Second-order bounds on the dipole moment μ_y of alanine

Alanine, C₃H₇NO₂, has the SMILES CC(N)C(=O)O, whose order numbers its heavy atoms. The conformer taken has these (x, y, z) in Å: C1 (0.14, −1.16, 1.06), C2 (−0.40, 0.05, 0.29), N3 (0.04, 1.30, 0.91), C4 (−0.10, −0.11, −1.21), O5 (−0.05, −1.16, −1.81), O6 (0.07, 1.09, −1.83), H on C1 (−0.18, −1.09, 2.11), H on C1 (1.24, −1.17, 1.04), H on C1 (−0.22, −2.09, 0.63), H on C2 (−1.50, 0.03, 0.35), H on N3 (−0.30, 2.09, 0.37), H on N3 (1.06, 1.35, 0.87), H on O6 (0.21, 0.88, −2.77). Ĥ is the Coulomb Hamiltonian of 36 electrons (12 more are frozen) in 19 orbitals: 7a² 8a² 9a² 10a² 11a² 12a² 13a² 14a² 15a² 16a² 17a² 18a² 19a² 20a² 21a² 22a² 23a² 24a² of Hartree–Fock (RHF) in cc-pVDZ, and the lowest of the 13 virtual combinations closest to the STO-3G space. Its rounded integrals define a finite-basis problem, not the continuum one. Energies are in Eh, with totals counted from E(RHF) = −321.897 Eh. The Fock levels are 7a −1.464 (44% on O6), 8a −1.361 (45% on O5), 9a −1.197 (49% on N3), 10a −1.012 (27% on C1), 11a −0.903 (23% on H), 12a −0.793, 13a −0.705, 14a −0.696, 15a −0.677 (32% on N3), 16a −0.623 (36% on O6), 17a −0.601 (34% on O6), 18a −0.587 (29% on H), 19a −0.530, 20a −0.522 (32% on C1), 21a −0.507 (34% on H), 22a −0.479 (49% on O5), 23a −0.477 (53% on O5), 24a −0.397 (59% on N3) and 25a 0.251 (61% on C4). Percentages are uncertified weights of orbitals on atoms (all H together) and, below, of vectors in excitations i → a of the RHF determinant (only the largest are listed).

ψ is the lowest of 190 ¹A states (in C₁), and A is the dipole moment μ_y, Σqy over all charges q, about the centre of nuclear charge (in D). Operators are projected on these states. Enclose ⟨A⟩ in ψ with a width quadratic in the error of the trial states φ: the normalized Møller–Plesset wavefunctions through a given order. A sharp floor under the second level may be used. Bounds are rounded outwards. Widths are taken from the printed bounds; other table entries, intermediate steps and diagnostics use unrounded values.

As exceptions, shares of the width and ratios quoted in the text come from the printed numbers. The bound s on the sine of φ's angle to ψ is rounded up.

The one-electron matrix of A has the rounded eigenvalues −8.54, −6.63, −6.21, −6.07, −5.03, −4.57, −3.46, −2.77, −0.08, 0.18, 0.68, 2.78, 3.37, 5.21, 5.46, 5.59, 5.68, 7.21, 8.79, and the frozen electrons add 1.37. Filling the unrounded ones from either end with 18 pairs gives A₋ = −13.1 ≤ A ≤ A₊ = 21.7. The second ¹A level (47% 22a → 25a), rounded down, is β = 0.245. A verified Cholesky factorization of Ĥ − β plus a rank-one term proves that only ψ lies below it (this step needs the whole matrix, and is not timed below). Let E and a be the means in φ, r = (Ĥ − E)φ, σ = ‖r‖ and f = (A − a)φ. By Temple and Eckart, the sine of φ's angle to ψ is at most s = σ/√(σ² + (β − E)²).

For x ⊥ φ, subtracting [Ĥ, |x⟩⟨φ| − |φ⟩⟨x|] from A leaves ⟨A⟩ unchanged since ψ is an eigenstate (the hypervirial theorem). In φ, the mean becomes a′ = a − 2⟨r, x⟩ and the spread ρ = ‖f − Kx‖, where K is Ĥ − E projected off φ. Splitting ψ along and across φ then puts ⟨A⟩ between a′ ∓ 2sρ + s²(A∓ − a′ ∓ 2σ‖x‖), and solving Kx ≈ f removes the term linear in s.

Order 3 has E = −0.0223 and σ = 0.009238, so s = 0.009238/√(0.009238² + 0.2673²) ≈ 0.0346. It has a = 1.2657, ‖f‖ = 3.460 and ⟨r, f⟩ = 0.0175. On f, K has mean 0.47321 and root mean square 0.48043, so the best multiple is x = (0.47321/0.48043²) f = 2.05 f, with ρ = 3.460×√(1 − (0.47321/0.48043)²) ≈ 0.598. With x minimizing ρ among m vectors f, Kf, …:
m | ms | ρ | ‖x‖ | a′ | 2sρ | lower | upper
0 | – | 3.46 | 0 | 1.2657 | 0.239 | 1.00 | 1.53
1 | 0.3 | 0.598 | 7.09 | 1.1941 | 0.0413 | 1.13 | 1.27
2 | 2 | 0.241 | 7.36 | 1.1879 | 0.0166 | 1.154 | 1.230
4 | 3 | 0.0547 | 7.43 | 1.1854 | 0.00378 | 1.164 | 1.214
8 | 4 | 0.00218 | 7.43 | 1.1853 | 0.000150 | 1.167 | 1.211
16 | 6 | 8.93×10⁻⁶ | 7.43 | 1.1853 | 6.17×10⁻⁷ | 1.168 | 1.210

At m = 8 the bounds are 1.1853 − 0.000150 − 0.00119×(14.29 + 0.14) and 1.1853 + 0.000150 + 0.00119×(20.51 + 0.14). The two terms in ρ are then 0.68% of the width, against 90% at m = 0. The last x is 77% 23a → 25a and 10% 21a → 25a, and its largest contributions to a′ − a are −0.049 (23a → 25a), −0.013 (16a 23a → 25a²) and −0.0079 (23a² → 25a²).

Diagonalization gives 1.18530, from which these errors are counted. Each row uses the first m within 15% of its best width, and the last column divides its width by 0.330, the distance from RHF's 1.515 to the uncertified true 1.185 (A₋ or A₊ marks a bound no better than that):
φ | dimension | σ | s | error of a | of the last a′ | width at m = 0 | m used | lower | upper | relative width
RHF | 1 | 0.160 | 0.547 | 0.33 | 0.044 | 19 | 2 | −5 | 9 | 42
order 1 | 190 | 0.0499 | 0.186 | 0.29 | 0.0024 | 3.9 | 4 | 0.6 | 2.0 | 4.2
order 2 | 190 | 0.0208 | 0.0779 | 0.16 | 0.00011 | 1.4 | 4 | 1.08 | 1.33 | 0.76
order 3 | 190 | 0.00924 | 0.0346 | 0.080 | −2.7×10⁻⁵ | 0.53 | 8 | 1.167 | 1.211 | 0.13
order 4 | 190 | 0.00410 | 0.0154 | 0.037 | −1.3×10⁻⁵ | 0.23 | 8 | 1.1818 | 1.1902 | 0.025
order 6 | 190 | 0.000748 | 0.00280 | 0.0067 | −7.5×10⁻⁷ | 0.040 | 8 | 1.18517 | 1.18548 | 0.00094

From order 1 to order 6, s falls 66-fold, the plain width 98-fold and the corrected one 4500-fold. The RHF value, 1.514701, is first excluded by order 2, and order 6 proves that correlation in this space lowers ⟨A⟩ by 0.32922 to 0.32954 D. ⟨A⟩ is positive, as order 1 is the first to prove. Of the uncertified shift, −0.330, changes of occupation (chiefly 15a −0.002, 16a −0.009, 21a −0.002, 23a −0.027 and 25a +0.044) supply 0.040. The other −0.370 is off-diagonal, A_pq times the density matrix, with its largest terms from 23a–25a (2×2.34×(−0.0448) ≈ −0.21) and 16a–23a (2×3.76×(−0.0145) ≈ −0.11).

Changing C4–O6 from 1.36 Å (moving its two sides rigidly), with new orbitals, order 6 gives:
C4–O6 | RHF | range | s | m | ρ | a′ | lower | upper
1.20 Å | 2.29 | [−12.8, 21.9] | 0.0020 | 8 | 0.0017 | 2.04309 | 2.04302 | 2.04318
1.60 Å | 0.46 | [−13.7, 21.1] | 0.0033 | 8 | 0.0042 | 0.07774 | 0.07756 | 0.07800
1.80 Å | −0.37 | [−14.3, 20.4] | 0.0035 | 16 | 1.4×10⁻⁵ | −0.76375 | −0.76391 | −0.76349
2.20 Å | −1.97 | [−23.5, 14.8] | 0.014 | 16 | 8.6×10⁻⁵ | −0.5869 | −0.5911 | −0.5840

So ⟨A⟩ is lower at 1.80 Å than at any other value shown, and it has opposite signs at 1.60 Å and 1.80 Å.